# A lower bound from sets of anticommuting Pauli strings: 4 electrons in 4 orbitals of FeN₂

FeN₂, bent to 120°. It lies in the yz plane. We keep 4 electrons in 4 localized ROHF/def2-SVP orbitals of the triplet, and freeze the other 36. Filled in the mean field: 1 = dxz(Fe). Half filled: 2 = d(Fe), 3 = px(N2) + px(N3). Empty: 4 = s(Fe). Only the repulsion integrals that round to at least 30 millihartree in size are kept, and the mean field of the others is included in h.

H = Σ h_pq E_pq + ½ Σ (pq|rs) (E_pq E_rs − δ_qr E_ps), where E_pq = a†_p↑ a_q↑ + a†_p↓ a_q↓. It is defined by these rounded integrals, in units of 5 millihartree, with h_pq = h_qp and (pq|rs) = (qp|rs) = (rs|pq). Any others are zero.
h11 = −522, h22 = −519, h33 = −274, h44 = −261, h13 = −43, h24 = −17
(11|11) = 171, (11|22) = 164, (11|33) = 72, (11|44) = 74, (22|22) = 172, (22|33) = 71, (22|44) = 74, (33|33) = 72, (33|44) = 53, (44|44) = 56
(13|13) = 6
(11|13) = 22, (11|24) = 8, (22|13) = 21, (22|24) = 8

Proved bounds are rounded outwards, and the gaps between them come from the printed numbers. Means, estimates and other approximate numbers below are rounded one at a time, so a list of them can miss its exact total in the last digit, and one that shows as zero may just be small. The bounds and gains that are used to compare choices come from unrounded coefficients, so a proof with rounded ones can differ from them. Choices that are combined are tuned again together, so their gains do not simply add.

The aim is to bound the lowest energy E with two up and two down electrons from below, mainly by using which terms of H anticommute.

## Pauli strings

Give each spin orbital a qubit, and write a string as its 4 up qubits, a dot and its 4 down qubits. The Jordan–Wigner mapping turns an occupation into (1 − Z)/2, and a hop a†_p a_q + a†_q a_p into (XZ…ZX + YZ…ZY)/2, running from p to q. With fixed numbers of up and down electrons, exchanging X and Y in a half that has an even number of each, as all of ours do, leaves a string's mean unchanged, and so does exchanging the two halves, in a ground state that is even or odd under reversing all spins. So we may add up the coefficients of such equivalent strings, and later use whichever of them is convenient. Then E is the mean, in that ground state, of
−953.25 + 129.5 ZIII·IIII + 124 IZII·IIII + 45 IIZI·IIII + 32 IIIZ·IIII + 82 ZZII·IIII + 33 ZIZI·IIII + 37 ZIIZ·IIII + 42.75 ZIII·ZIII + 82 ZIII·IZII + 36 ZIII·IIZI + 37 ZIII·IIIZ + 35.5 IZZI·IIII + 37 IZIZ·IIII + 43 IZII·IZII + 35.5 IZII·IIZI + 37 IZII·IIIZ + 26.5 IIZZ·IIII + 18 IIZI·IIZI + 26.5 IIZI·IIIZ + 14 IIIZ·IIIZ − 21 XIXI·IIII − 22 XZXI·IIII − 22 XZXI·ZIII − 21 XZXI·IZII − 10 IXZX·IIII − 8 ZXZX·IIII − 8 IXZX·ZIII − 8 IXZX·IZII + 6 XZXI·XZXI

Each string P has P² = 1, so 1 ± P = (1 ± P)²/2 is a square. Bounding every string by itself gives E ≥ −953.25 − 1079.25 = −2032.5.

## A trial state

H is small enough to diagonalize numerically, so we use the ground state and its energy to choose a short trial state, allowing up to nine configurations and 36 determinants in all. For an upper bound, mix these configurations, where |↑2↓0⟩ means a†_1↑ a†_2↑ a†_2↓ a†_3↓ acting on the vacuum, and so on:
φ1 = |↑2↓0⟩ − |↓2↑0⟩
φ2 = |2200⟩
φ3 = |2↑0↓⟩ − |2↓0↑⟩
The determinant |↑2↓0⟩ has the energy −522 − 2·519 − 274 + 172 + 2·164 + 72 + 2·71 = −1120. By the Slater–Condon rules, the lower triangle of ⟨φi|H + 1120|φj⟩ is
φ1: 12
φ2: 42, 37
φ3: 0, 14, 34
Take ψ = 10 φ1 − 9 φ2 + 2 φ3. Then ⟨ψ|H + 1120|ψ⟩ = −3731 and ⟨ψ|ψ⟩ = 289, so E ≤ −1120 − 3731/289 ≤ −1132.91.

## Using the numbers of electrons

A term c P wastes |c| + c ⟨P⟩, which we work out, like the later slacks and sums of squares, from unrounded means. In ψ, the strings with only Z waste about 797.3, and the others waste 102.2. But the numbers of electrons are fixed, so
M↑ = ZIII·IIII + IZII·IIII + IIZI·IIII + IIIZ·IIII
is zero. So we can add ½ (M B + B M) for any B, which is the product M B without the pairs of strings that anticommute. Each string in B adds its coefficient to all its products with a single Z, so it can reduce several of them at once. We can also subtract a product (1 ± P)(1 ± P′) of commuting strings, which is a square, and wastes little if one factor nearly vanishes in ψ. We let B have a constant, each single Z and each hop with a nonzero (pq|rr), and allow every product in which P and P′ are single Z, or are ZZ that share a Z. We expect good multiples to cancel the strings whose signs are wrong for ψ, and to leave large ones with the right sign, as the next step will need those. To find the multiples, we don't use ψ, but look ahead, and tune them for a high bound together with sets of anticommuting strings of any size, with a small penalty on the products. We keep those multiples throughout, though others may suit single strings or pairs better. With multiples that were tuned numerically, together with anticommuting sets, adding
M↑ (−50.75 − 22.25 ZIII·IIII − 23.5 IZII·IIII − 10.75 IIZI·IIII − 13.5 IIIZ·IIII − 29.25 IIII·ZIII − 29.75 IIII·IZII − 6.75 IIII·IIZI − 12 IIII·IIIZ)
and subtracting
31.25(1 + ZIII·IIII)(1 + IZII·IIII) + 13.5(1 + ZIII·IIII)(1 + IIII·ZIII) + 16.25(1 + ZIII·IIII)(1 + IIII·IZII) + 4.25(1 + ZIII·IIII)(1 − IIII·IIIZ) + 10.5(1 + IZII·IIII)(1 + IIII·IZII) + 4.75(1 + IZII·IIII)(1 − IIII·IIIZ) + 5.75(1 − IIZI·IIII)(1 − IIII·IIIZ) + 2(1 − IIIZ·IIII)(1 − IIII·IIIZ) + 2.75(1 + ZZII·IIII)(1 + ZIII·IZII) + 2(1 + IIZZ·IIII)(1 + IIZI·IIZI)
leaves the constant −1116.25 and these strings.

| string | coefficient | mean in ψ |
| --- | --- | --- |
| ZZII·IIII | 2.25 | 0.28 |
| ZIIZ·IIII | 1.25 | −0.28 |
| ZIII·IZII | 4 | 0.28 |
| IZZI·IIII | 1.25 | −0.28 |
| IZII·IIZI | −1 | −0.28 |
| IIZZ·IIII | 0.25 | 0.28 |
| IIZI·IIZI | 9.25 | −0.38 |
| XIXI·IIII | −21 | 0.62 |
| XZXI·IIII | −22 | −0.62 |
| XZXI·ZIII | −22 | 0.62 |
| XZXI·IZII | −21 | 0.62 |
| IXZX·IIII | −10 | −0.12 |
| ZXZX·IIII | −8 | 0.12 |
| IXZX·ZIII | −8 | 0.12 |
| IXZX·IZII | −8 | 0.12 |
| XZXI·XZXI | 6 | 0.69 |

The products waste about 9.2. Now the strings with only Z waste about 17.1 and the others 102.2, and bounding each by itself gives E ≥ −1116.25 − 145.25 = −1261.5.

## Pairs of anticommuting strings

Two strings anticommute when the number of places at which they have different letters, neither of them I, is odd. If all the strings in A = Σ c P anticommute with each other, their cross terms cancel and A² = Σ c². So for any r ≥ √(Σ c²), r + A ≥ (r + A)²/2r ≥ 0, and the whole set costs r in place of Σ |c|. We take r to be that root, rounded up. A small term x that joins a large term z then adds only about x²/2z. So we expect a string whose mean is small to do best with a partner that is large and already has the right sign. A large string can be divided among several sets, and it is best divided in proportion to the sizes of its partners.

Searching numerically through the 77 inequivalent pairs for the best bound, and then dropping any that add little, gives these.

| set | r | slack in ψ |
| --- | --- | --- |
| 4 ZIII·IZII − 4 XZXI·IZII | 5.66 | 4.29 |
| −10.7 XIXI·IIII − 10 IXZX·IIII | 14.65 | 9.23 |
| 2.25 ZZII·IIII − 2.2 ZXZX·IIII | 3.15 | 3.51 |
| −10.3 XIXI·IIII − 9.5 ZIII·XZXI | 14.02 | 1.69 |
| −13.4 XZXI·IIII − 12.5 ZIII·XZXI | 18.33 | 18.89 |
| 9.25 IIZI·IIZI − 9.1 IZII·XZXI | 12.98 | 3.76 |
| −8.6 XZXI·IIII − 8 ZIII·IXZX | 11.75 | 16.11 |
| −7.9 XZXI·IZII − 8 IZII·IXZX | 11.25 | 5.33 |
| −5.8 ZXZX·IIII + 6 XZXI·XZXI | 8.35 | 11.78 |

That leaves, outside any set,
1.25 ZIIZ·IIII + 1.25 IZZI·IIII − IZII·IIZI + 0.25 IIZZ·IIII
whose sizes add up to 3.75, with a slack of about 3.40 in ψ.
Hence E ≥ −1116.25 − 5.66 − 14.65 − 3.15 − 14.02 − 18.33 − 12.98 − 11.75 − 11.25 − 8.35 − 3.75 = −1220.14.

## Larger sets

The same square shows that the means of anticommuting strings obey the uncertainty relation Σ ⟨P⟩² ≤ 1. The bound above, with its best shares, would be reached if each string had the mean −c/r of its set, or ±1 outside any set. A larger set can help only if those means break the relation. Repeat the numerical search, with sets of any size. Its result includes eight larger sets. The table has the three with the largest r, and for comparison four random sets, cut to their three largest strings. The last column is what each would add alone to the pairs' bound (computed, not proved).

| source | strings | means that reach the bound | their sum of squares | the same sum in ψ | gain |
| --- | --- | --- | --- | --- | --- |
| the search | IIZI·IIZI, XZXI·IIII, ZIII·XZXI | −0.71, 0.73, 0.68 | 1.51 | 0.92 | 3.6 |
| the search | XZXI·IZII, ZXZX·IIII, IZII·IXZX | 0.70, 0.70, 0.71 | 1.48 | 0.42 | 1.7 |
| the search | ZIII·IZII, XZXI·ZIII, ZIII·IXZX, XZXI·XZXI | −0.71, 0.68, 0.68, −0.72 | 1.95 | 0.96 | 2.4 |
| random | ZZII·IIII, XZXI·IIII, ZXZX·IIII | −0.72, 0.73, 0.70 | 1.54 | 0.48 | 1.1 |
| random | ZZII·IIII, XZXI·IZII, ZXZX·IIII | −0.72, 0.70, 0.70 | 1.49 | 0.48 | 0.9 |
| random | ZIIZ·IIII, IXZX·ZIII, XZXI·XZXI | −1.00, 0.68, −0.72 | 1.98 | 0.57 | 0.8 |
| random | IZII·IIZI, IXZX·IIII, IZII·XZXI | 1.00, 0.68, 0.70 | 1.96 | 0.48 | 0.7 |

In full, that search gives these sets.

| set | r | slack in ψ |
| --- | --- | --- |
| 2.25 ZZII·IIII − 6.7 XIXI·IIII − 4.8 IXZX·IIII | 8.55 | 5.61 |
| 1.25 ZIIZ·IIII − 3.7 XIXI·IIII − 2.6 IXZX·IIII | 4.7 | 2.37 |
| 1.25 IZZI·IIII − 3.7 XIXI·IIII − 2.6 IXZX·IIII | 4.7 | 2.37 |
| 9.25 IIZI·IIZI − 22 XZXI·IIII − 11.4 ZIII·XZXI | 26.45 | 29.50 |
| −6.9 XIXI·IIII − 3.9 IXZX·ZIII − 3.8 ZIII·XZXI | 8.79 | 1.64 |
| −2.8 XZXI·ZIII − 2.1 ZXZX·IIII − 5.4 IZII·XZXI | 6.44 | 1.07 |
| −15.6 XZXI·IZII − 5.9 ZXZX·IIII − 8 IZII·IXZX | 18.5 | 7.05 |
| 4 ZIII·IZII − 4 XZXI·ZIII − 4.1 ZIII·IXZX + 6 XZXI·XZXI | 9.21 | 11.48 |

That leaves, outside any set,
−IZII·IIZI + 0.25 IIZZ·IIII
whose sizes add up to 1.25, with a slack of about 1.60 in ψ.
Hence E ≥ −1116.25 − 8.55 − 4.7 − 4.7 − 26.45 − 8.79 − 6.44 − 18.5 − 9.21 − 1.25 = −1204.84.

## Result

So −1204.84 ≤ E ≤ −1132.91 is proved for this Hamiltonian. The window is 71.93 wide (about 360 millihartree). Diagonalizing in floating point gives E ≈ −1133.19, which isn't part of the proof.

# The same method for the out-of-plane π electrons of the cation C=C=C[CH2+] with its C1–C2 bond stretched to 1.80 Å

The cation C₄H₅⁺ (SMILES C=C=C[CH2+], with its heavy atoms numbered from the left), with its C1–C2 bond stretched from 1.26 to 1.80 Å. Bond lengths in Å: C2–C3 1.37; C3–C4 1.36. We keep 2 electrons in 3 localized RHF/6-31G orbitals, and freeze the other 26. Filled in the mean field: 1 = π(C2–C3–C4). Empty: 2 = π*(C2–C3), 3 = π*(C3–C4). Only the repulsion integrals that round to at least 20 millihartree in size are kept, and the mean field of the others is included in h.

H = Σ h_pq E_pq + ½ Σ (pq|rs) (E_pq E_rs − δ_qr E_ps), where E_pq = a†_p↑ a_q↑ + a†_p↓ a_q↓. It is defined by these rounded integrals, in units of 10 millihartree, with h_pq = h_qp and (pq|rs) = (qp|rs) = (rs|pq). Any others are zero.
h11 = −107, h22 = −70, h33 = −74, h12 = 5, h13 = −4, h23 = −7
(11|11) = 42, (11|22) = 38, (11|33) = 40, (22|22) = 54, (22|33) = 29, (33|33) = 52
(12|12) = 9, (13|13) = 10, (23|23) = 2
(11|12) = −5, (11|13) = 4, (11|23) = −3, (22|12) = 8, (22|13) = 7, (33|12) = −8, (33|13) = −6
(12|23) = 3, (13|23) = −4

The aim is to bound the lowest energy E with one up and one down electron from below, mainly by using which terms of H anticommute.

## Pauli strings

Give each spin orbital a qubit, and write a string as its 3 up qubits, a dot and its 3 down qubits. With fixed numbers of up and down electrons, exchanging X and Y in a half that has an even number of each, as all of ours do, leaves a string's mean unchanged, and so does exchanging the two halves, in a ground state that is even or odd under reversing all spins. So we may add up the coefficients of such equivalent strings, and later use whichever of them is convenient. Then E is the mean, in that ground state, of
−117.5 + 17.5 ZII·III − 18.5 IZI·III − 15 IIZ·III + 14.5 ZZI·III + 15 ZIZ·III + 10.5 ZII·ZII + 19 ZII·IZI + 20 ZII·IIZ + 13.5 IZZ·III + 13.5 IZI·IZI + 14.5 IZI·IIZ + 13 IIZ·IIZ + XXI·III + 4 XXZ·III + 5 XXI·ZII − 8 XXI·IZI + 8 XXI·IIZ − 4 XIX·III + XZX·III − 4 XZX·ZII − 7 XZX·IZI + 6 XZX·IIZ − 20 IXX·III + 3 ZXX·III + 3 IXX·ZII + 9 XXI·XXI + 6 XXI·IXX + 10 XZX·XZX − 8 XZX·IXX + 2 IXX·IXX

Bounding every string by itself gives E ≥ −117.5 − 293.5 = −411.

## A trial state

H is small enough to diagonalize numerically, so we use the ground state and its energy to choose a short trial state, allowing up to nine configurations and 36 determinants in all. For an upper bound, mix these configurations, where |200⟩ means a†_1↑ a†_1↓ acting on the vacuum, and so on:
φ1 = |200⟩
φ2 = |002⟩
φ3 = |020⟩
The determinant |200⟩ has the energy −2·107 + 42 = −172. By the Slater–Condon rules, the lower triangle of ⟨φi|H + 172|φj⟩ is
φ1: 0
φ2: 10, 76
φ3: 9, 2, 86
Take ψ = 10 φ1 − φ2 − φ3. Then ⟨ψ|H + 172|ψ⟩ = −214 and ⟨ψ|ψ⟩ = 102, so E ≤ −172 − 214/102 ≤ −174.09.

## Using the numbers of electrons

A term c P wastes |c| + c ⟨P⟩, which we work out, like the later slacks and sums of squares, from unrounded means. In ψ, the strings with only Z waste about 131.6, because they can't all take their best signs at once, and the others waste 105.3. But the numbers of electrons are fixed, so
M↑ = −1 + ZII·III + IZI·III + IIZ·III
is zero. So we can add ½ (M B + B M) for any B, which is the product M B without the pairs of strings that anticommute. With multiples that were tuned numerically, together with anticommuting sets, adding
M↑ (−24 − 1.5 ZII·III − 2 IZI·III − 11.5 IIZ·III − 8.5 III·ZII − 12.25 III·IZI − 12.25 III·IIZ − 2.5 XXI·III − 3 XZX·III − 3 IXX·III − 3.25 III·XXI + 4 III·XZX)
and subtracting
2(1 + ZII·III)(1 + III·ZII) + 1.25(1 − IZI·III)(1 − III·IZI) + 0.75(1 − IIZ·III)(1 − III·IIZ) + 0.75(1 + ZZI·III)(1 − ZII·IIZ) + 2(1 + ZIZ·III)(1 − ZII·IZI)
leaves the constant −115.25 and these strings.

| string | coefficient | mean in ψ |
| --- | --- | --- |
| ZII·III | −0.5 | −0.96 |
| IZI·III | −25.75 | 0.98 |
| IIZ·III | −13.75 | 0.98 |
| ZZI·III | 10.25 | −0.98 |
| ZII·IZI | 0.25 | −0.98 |
| IZI·IIZ | −7.25 | 0.96 |
| XXI·III | 6.75 | 0.00 |
| XXZ·III | 1.5 | 0.00 |
| XXI·ZII | 1.75 | 0.00 |
| XXI·IZI | −11.25 | 0.00 |
| XXI·IIZ | 4.75 | 0.00 |
| XIX·III | −7 | 0.00 |
| XZX·IZI | −3 | 0.00 |
| XZX·IIZ | 10 | 0.00 |
| IXX·III | −17 | 0.00 |
| IXX·ZII | 3 | 0.00 |
| XXI·XXI | 9 | −0.20 |
| XXI·IXX | 6 | 0.00 |
| XZX·XZX | 10 | −0.20 |
| XZX·IXX | −8 | 0.00 |
| IXX·IXX | 2 | 0.02 |

The products waste about 0.3. Now the strings with only Z waste about 2.2 and the others 97.3, and bounding each by itself gives E ≥ −115.25 − 158.75 = −274.

## Pairs of anticommuting strings

Searching numerically through the 162 inequivalent pairs for the best bound, and then dropping any that add little, gives these.

| set | r | slack in ψ |
| --- | --- | --- |
| −7.25 IZI·IIZ − 5.85 XXI·IZI | 9.32 | 2.35 |
| −3.9 IIZ·III − 3.9 XIX·III | 5.52 | 1.70 |
| 3.05 XXI·IIZ − 3.1 YIY·III | 4.35 | 4.35 |
| 2.4 ZZI·III − 3 XZX·IZI | 3.85 | 1.50 |
| 7.85 ZZI·III + 10 XZX·IIZ | 12.72 | 5.02 |
| −10.45 IZI·III − 10.8 IYY·III | 15.03 | 4.78 |
| 6.75 XXI·III − 5.4 IZI·XXI | 8.65 | 8.65 |
| 1.75 XXI·ZII + 1.7 IIZ·XXI | 2.44 | 2.44 |
| −8.7 IZI·III + 9 XXI·XXI | 12.52 | 2.23 |
| −6.2 IYY·III + 6 XXI·IYY | 8.63 | 8.63 |
| −9.85 IIZ·III + 10 XZX·XZX | 14.04 | 2.42 |
| −4.7 IZI·III − 4.9 IYY·XZX | 6.79 | 2.18 |
| 3 IYY·ZII − 3.1 IYY·XZX | 4.32 | 4.32 |
| −1.9 IZI·III + 2 IYY·IYY | 2.76 | 0.94 |

That leaves, outside any set,
−0.5 ZII·III + 0.25 ZII·IZI + 1.5 XXZ·III
whose sizes add up to 2.25, with a slack of about 2.49 in ψ.
Hence E ≥ −115.25 − 9.32 − 5.52 − 4.35 − 3.85 − 12.72 − 15.03 − 8.65 − 2.44 − 12.52 − 8.63 − 14.04 − 6.79 − 4.32 − 2.76 − 2.25 = −228.44.

## Larger sets

Repeat the numerical search, with sets of any size. Its result includes eleven larger sets. The table has the three with the largest r, and for comparison four random sets, cut to their three largest strings. The last column is what each would add alone to the pairs' bound (computed, not proved).

| source | strings | means that reach the bound | their sum of squares | the same sum in ψ | gain |
| --- | --- | --- | --- | --- | --- |
| the search | IZI·III, XXI·IZI, IYY·III, XXI·XXI, XXI·IYY | 0.69, 0.63, 0.72, −0.72, −0.69 | 2.39 | 1.00 | 10.9 |
| the search | IIZ·III, XZX·IIZ, IXX·ZII, YZY·XZX, XZX·IXX, IXX·XXI, IYY·XZX | 0.70, −0.79, −0.69, −0.71, 0.72, −0.69, 0.72 | 3.62 | 1.00 | 13.0 |
| the search | IZI·III, XXI·III, IYY·III | 0.69, −0.78, 0.72 | 1.61 | 0.96 | 3.2 |
| random | IIZ·III, XZX·IIZ, XZX·XZX | 0.70, −0.79, −0.71 | 1.62 | 1.00 | 3.1 |
| random | ZZI·III, XZX·IIZ, IXX·III | −0.62, −0.79, 0.72 | 1.52 | 0.96 | 3.2 |
| random | IZI·IIZ, XXI·III, XZX·XZX | 0.78, −0.78, −0.71 | 1.72 | 0.96 | 1.0 |
| random | XXI·IZI, IIZ·XXI, XZX·YZY | 0.63, −0.70, −0.71 | 1.39 | 0.04 | 0.9 |

In full, that search gives these sets.

| set | r | slack in ψ |
| --- | --- | --- |
| −9 IZI·III + 6.75 XXI·III − 3.6 IYY·III | 11.82 | 3.00 |
| 8.75 ZZI·III − 6.1 XIX·III − 3.4 IYY·III | 11.2 | 2.62 |
| −12.15 IZI·III − 7.05 XXI·IZI − 4.7 IYY·III + 5.1 XXI·XXI + 2.7 XXI·IYY | 15.9 | 2.99 |
| −3.5 IIZ·III + 1.6 XZX·IIZ − 1.4 IXX·III + 1.7 XZX·XZX − 0.7 XZX·IXX | 4.49 | 0.73 |
| −3.3 IZI·IIZ − 2.5 XXI·IZI − 1.8 IYY·III − 3 IZI·XZX + 1.9 XXI·YYI − 0.9 YZY·IXX | 5.82 | 2.28 |
| −3.95 IZI·IIZ + 3.85 XXI·IIZ − 2.1 IYY·III + 2.5 IIZ·XZX + 2.7 YZY·YZY − 1.1 YZY·IYY | 7.05 | 2.73 |
| −10.25 IIZ·III + 4.6 XZX·IIZ + 2.6 IXX·ZII + 4.9 YZY·XZX − 2 XZX·IXX + 2.1 IXX·XXI − 2.1 IYY·XZX | 13.04 | 2.03 |
| 1.5 ZZI·III + 0.7 XZX·IIZ + 0.4 IXX·ZII + 0.7 YZY·XZX − 0.3 XZX·IXX + 0.3 IXX·XXI − 0.3 IYY·XZX | 1.92 | 0.31 |
| −3 IZI·III − 1.7 XXI·IZI + 1.3 XXI·XXI + 0.6 YYI·IYY − 0.6 IYY·YZY + 1.1 IXX·IYY | 3.94 | 0.77 |
| 0.8 XXI·ZII + 0.6 XZX·IIZ + 0.9 IIZ·XXI − 0.9 III·YIY + 0.4 IYY·IXX | 1.67 | 1.68 |
| −1.6 IZI·III + 0.95 XXI·ZII + 0.7 YYI·XXI + 0.3 IXX·XXI + 0.5 IYY·IYY | 2.08 | 0.38 |

That leaves, outside any set,
−0.5 ZII·III + 0.25 ZII·IZI + 1.5 XXZ·III
whose sizes add up to 2.25, with a slack of about 2.49 in ψ.
Hence E ≥ −115.25 − 11.82 − 11.2 − 15.9 − 4.49 − 5.82 − 7.05 − 13.04 − 1.92 − 3.94 − 1.67 − 2.08 − 2.25 = −196.43.

## Result

So −196.43 ≤ E ≤ −174.09 is proved for this Hamiltonian. The window is 22.34 wide (about 223 millihartree). Diagonalizing in floating point gives E ≈ −174.32, which isn't part of the proof.